Necessary and sufficient conditions for the well e^(−r) − e^(−3r/2)/2 to bind

In the continuum in three dimensions, H = −∇² − g v(r) (ħ = 1, mass ½), with v(r) = e^(−r) − e^(−3r/2)/2. For angular momenta ℓ = 0, 1, 4, 5, 6, 7 and 15, bound the coupling at which the first bound state appears.

Bounds and their coefficients are rounded outwards (lower bounds down, sufficient couplings up). The table of lower bounds and the errors come from the printed numbers.

With t = ln r and λ = ℓ + ½, a sector binds exactly when some w(t), which stands for √r times the radial function, has ∫(w′² + λ²w²) dt < g∫q w² dt, where q = r²v. Hölder's inequality and the sharp Sobolev inequality on the line then require g^p I(p) ≥ C(2λ)^(2p−1), with I(p) = ∫q^p dt and C = p^p Γ(p)²/((p − 1)^(p−1) Γ(2p)) (Glaser–Martin–Grosse–Thirring). p = 1 is Bargmann's condition.

I(1) = ∫ [r e^(−r) − r e^(−3r/2)/2] dr = 1 − 2/9 = 7/9 ≈ 0.777778, so g ≥ 18λ/7
I(5/4) = ∫ r^(3/2) (e^(−r) − e^(−3r/2)/2)^(5/4) dr ≈ 0.563329, so g ≥ 4.0808λ^(6/5)
I(3/2) = ∫ r²(e^(−r) − e^(−3r/2)/2)^(3/2) dr ≈ 0.417754, so g ≥ 4.5698λ^(4/3)
I(2) = ∫ [r³e^(−2r) − r³e^(−5r/2) + r³e^(−3r)/4] dr = 3/8 − 96/625 + 1/54 = 32389/135000 ≈ 0.239919, so g ≥ 4.7148λ^(3/2)
I(3) = ∫ [r⁵e^(−3r) − 3r⁵e^(−7r/2)/2 + 3r⁵e^(−4r)/4 − r⁵e^(−9r/2)/8] dr = 40/243 − 11520/117649 + 45/2048 − 320/177147 ≈ 0.0868569, so g ≥ 4.3602λ^(5/3)
I(4) = ∫ [r⁷e^(−4r) − 2r⁷e^(−9r/2) + 3r⁷e^(−5r)/2 − r⁷e^(−11r/2)/2 + r⁷e^(−6r)/16] dr ≈ 0.0334899, so g ≥ 4.0110λ^(7/4)
I(6) = ∫ [r¹¹e^(−6r) − 3r¹¹e^(−13r/2) + 15r¹¹e^(−7r)/4 − 5r¹¹e^(−15r/2)/2 + 15r¹¹e^(−8r)/16 − 3r¹¹e^(−17r/2)/16 + r¹¹e^(−9r)/64] dr ≈ 0.00544278, so g ≥ 3.5573λ^(11/6)
p → ∞ is Hardy's bound. q peaks at r ≈ 2.22, where dq/dr = r(3r − 4)e^(−3r/2)/4 − r(r − 2)e^(−r) vanishes, and q ≤ 0.44707 gives g ≥ 2.2367λ².

The resulting lower bounds on g are:
ℓ | p = 1 | 5/4 | 3/2 | 2 | 3 | 4 | 6 | ∞
0 | 1.28 | 1.776 | 1.813 | 1.66 | 1.37 | 1.19 | 0.998 | 0.559
1 | 3.85 | 6.63 | 7.84 | 8.66 | 8.57 | 8.15 | 7.48 | 5.03
4 | 11.5 | 24.8 | 33.9 | 45.0 | 53.4 | 55.76 | 56.06 | 45.2
5 | 14.1 | 31.5 | 44.3 | 60.8 | 74.7 | 79.2 | 80.993 | 67.6
6 | 16.7 | 38.5 | 55.4 | 78.1 | 98.7 | 106.1 | 110.01 | 94.5
7 | 19.2 | 45.7 | 67.0 | 96.8 | 125 | 136.3 | 143.02 | 125
15 | 39.8 | 109 | 176 | 287 | 420 | 485 | 541 | 537

As v never rises, the s wave also needs √g ∫√v dr ≥ π/2 (Calogero–Cohn), and ∫√v dr ≈ 1.72386 gives g ≥ 0.83. Martin's s-wave condition is g² ∫v dr ∫r²v dr ≥ 1. Here ∫v dr = 1 − 1/3 = 2/3 ≈ 0.666667 and ∫r²v dr = 2 − 8/27 = 46/27 ≈ 1.70370, so g ≥ 0.93.

Any trial w gives a sufficient coupling, the left side's integral over the right's. Calogero's has a kink at r = R, and the Sobolev optimizers are smooth.
ℓ = 0: √min(r/R, R/r) with R = 2 gives 1/0.47535, or 2.11. √sech(ln(r/1.9)) gives (3π/8)/0.642877, or 1.8326.
ℓ = 1: min(r/R, R/r)^(3/2) with R = 2.1 gives 3/0.25092, or 11.96. sech(3 ln(r/2)/2) gives 4/0.452701, or 8.836.
ℓ = 4: min(r/R, R/r)^(9/2) with R = 2.2 gives 9/0.096743, or 93.1. sech⁵(9 ln(r/2.1)/10) gives (1536/77)/0.353171, or 56.49.
ℓ = 5: min(r/R, R/r)^(11/2) with R = 2.2 gives 11/0.079824, or 137.9. sech⁵(11 ln(r/2.1)/10) gives (512/21)/0.300622, or 81.102.
ℓ = 6: min(r/R, R/r)^(13/2) with R = 2.2 gives 13/0.067881, or 192. sech⁵(13 ln(r/2.2)/10) gives (6656/231)/0.260679, or 110.54.
ℓ = 7: min(r/R, R/r)^(15/2) with R = 2.2 gives 15/0.059018, or 255. sech⁸(15 ln(r/2.1)/16) gives (98304/2431)/0.280256, or 144.29.
ℓ = 15: min(r/R, R/r)^(31/2) with R = 2.2 gives 31/0.028773, or 1078. sech⁸(31 ln(r/2.2)/16) gives (1015808/12155)/0.143983, or 580.5.

A validated node count gives the true thresholds, and relative errors are measured from the middle of its interval. The table has them for the better upper bound and for the best finite p above. Its last columns share out the latter's loss, unless that is negligible, between the two inequalities, in the true state (uncertified).
ℓ | between | upper bound's error | p | its error | Hölder's share | Sobolev's
0 | 1.82837 and 1.82838 | 0.23% | 3/2 | 0.84% | 81% | 19%
1 | 8.7736 and 8.7737 | 0.71% | 2 | 1.3% | 65% | 35%
4 | 56.286 and 56.287 | 0.36% | 6 | 0.40% | 57% | 43%
5 | 81.0559 and 81.0560 | 0.057% | 6 | 0.078% | 71% | 29%
6 | 110.297 and 110.298 | 0.22% | 6 | 0.26% | 58% | 42%
7 | 144.010 and 144.011 | 0.19% | 6 | 0.69% | 55% | 45%
15 | 574.74 and 574.75 | 1.0% | 6 | 5.9% | 53% | 47%